Seven quantum particles joined as a network of 12 bonds: bounds from springs

Seven distinguishable particles of mass 1, except that number 2 has mass 4, move in the three-dimensional continuum at zero total momentum. They are bonded along 12, 13, 14, 15, 17, 23, 25, 34, 36, 45, 47, 56, and H = Σpᵢ²/2mᵢ + Σ_bonds v(r), with ħ = 1. Bound the ground-state energy E for v = ln r and v = r⁴.

Bounds are rounded outwards (lower ones down, upper ones up), and the constants in their formulas in the safe direction. Percentages come from the printed numbers.

If the kinetic energy is at least Σap², with each p conjugate to its bond, then E is at least the sum of the lowest levels e(a) of ap² + v. The naive split divides each particle's 1/2m equally among its bonds. Any springs kr²/2 on the bonds give a split that wastes nothing: if their ground state has ⟨r²⟩ = (3/2)D on a bond, then a = kD²/2 and p = Σₗ⟨rₗ·r⟩pₗ/⟨r²⟩ (optimized Hall–Post). In the tables D, a and e are rounded down in turn, and sums count each bond of a row. For k = 1 the normal modes' z = ω² solve (z − 4)(4z⁵ − 71z⁴ + 460z³ − 1327z² + 1670z − 740) = 0, and are 1.03, 1.54, 3.33, 4, 5.48, 6.36, so Σω = ΣD ≈ 10.9.
bonds | naive a | D | a
12 | 1/10 + 1/24 = 17/120 | 0.69683 | 0.24278
13, 15 | 1/10 + 1/8 = 9/40 | 0.88563 | 0.39217
14 | 1/10 + 1/8 = 9/40 | 0.86235 | 0.37182
17 | 1/10 + 1/4 = 7/20 | 1.04103 | 0.54187
23, 25 | 1/24 + 1/8 = 1/6 | 0.73747 | 0.27193
34, 45 | 1/8 + 1/8 = 1/4 | 0.93649 | 0.43850
36, 56 | 1/8 + 1/4 = 3/8 | 1.08249 | 0.58589
47 | 1/8 + 1/4 = 3/8 | 1.06243 | 0.56437

For v = ln r, scaling gives e(a) ≥ 1.04433 + (ln a)/2. The best springs obey k ∝ 1/D, solved by iteration (0.06 s) and rounded.
bond | naive e | e at k = 1 | tuned k | D | a | e
12 | 0.0671 | 0.3365 | 1 | 0.7492 | 0.2806 | 0.4089
13 (×2) | 0.2985 | 0.5763 | 0.73 | 1.0303 | 0.3874 | 0.5701
14 | 0.2985 | 0.5496 | 0.72 | 1.0392 | 0.3887 | 0.5718
17 | 0.5194 | 0.7379 | 0.55 | 1.3654 | 0.5126 | 0.7102
23 (×2) | 0.1484 | 0.3932 | 0.92 | 0.8155 | 0.3059 | 0.4520
34 (×2) | 0.3511 | 0.6321 | 0.66 | 1.1360 | 0.4258 | 0.6174
36 (×2) | 0.5539 | 0.7770 | 0.52 | 1.4421 | 0.5407 | 0.7368
47 | 0.5539 | 0.7583 | 0.53 | 1.4155 | 0.5309 | 0.7277
Summing over bonds gives E ≥ 4.1427 (naive), 7.1395 (k = 1) and 7.1712 (tuned k). Parabolas α + 0.79 kr²/2 that touch v lie above it, so envelope theory gives Σα + (3/2)Σω ≤ −2.3375 + 13.5049 × √0.79, and E ≤ 9.6660. A Gaussian with variances sD has ⟨H⟩ ≤ 3.3763/s + 6 ln s + 4.9021, so E ≤ 7.4523 at s = 0.563. Write it as exp(−ρ²/4s). Any function of this hyperradius ρ sees at most −0.75029∇² + 12 ln ρ − 12.100 in 18 dimensions, the operator that reproduces those terms, so E ≤ 7.3976.
Thus 7.1712 ≤ E ≤ 7.3976. Relative to ⟨T⟩ = 6, the three splits fall short by 54%, 4.3% and 3.8%, and the envelope misses by 38%. Tuning the springs closes 12% of the gap left at k = 1.

For v = r⁴, scaling gives e(a) ≥ 3.79967 a^(2/3). The best springs obey k ∝ D, solved by iteration (0.07 s) and rounded.
bond | naive e | e at k = 1 | tuned k | D | a | e
12 | 1.032 | 1.4787 | 0.72 | 0.78803 | 0.22355 | 1.3995
13 (×2) | 1.405 | 2.0357 | 0.87 | 0.95506 | 0.39678 | 2.0516
14 | 1.405 | 1.9647 | 0.84 | 0.92150 | 0.35664 | 1.9108
17 | 1.887 | 2.5254 | 0.97 | 1.07165 | 0.55699 | 2.5722
23 (×2) | 1.150 | 1.5948 | 0.75 | 0.82312 | 0.25407 | 1.5242
34 (×2) | 1.507 | 2.1931 | 0.9 | 0.99367 | 0.44432 | 2.2124
36 (×2) | 1.975 | 2.6604 | 1 | 1.10193 | 0.60712 | 2.7243
47 | 1.975 | 2.5949 | 0.98 | 1.08699 | 0.57895 | 2.6394
Summing over bonds gives E ≥ 18.373 (naive), 25.5317 (k = 1) and 25.5469 (tuned k). Parabolas α + 3.52 kr²/2 that touch v lie below it, so envelope theory gives Σα + (3/2)Σω ≥ −7.268 + 15.502 × √3.52, and E ≥ 21.816. A Gaussian with variances sD has ⟨H⟩ ≤ 3.8757/s + 170.75 s², so E ≤ 25.870 at s = 0.225. Functions of its hyperradius see at most −0.86127∇² + 0.47431 ρ⁴ in 18 dimensions, so E ≤ 25.785.
Thus 25.5469 ≤ E ≤ 25.785. Relative to the best upper bound, the three splits fall short by 29%, 0.98% and 0.92%, and the envelope misses by 15%. Tuning the springs closes 6% of the gap left at k = 1.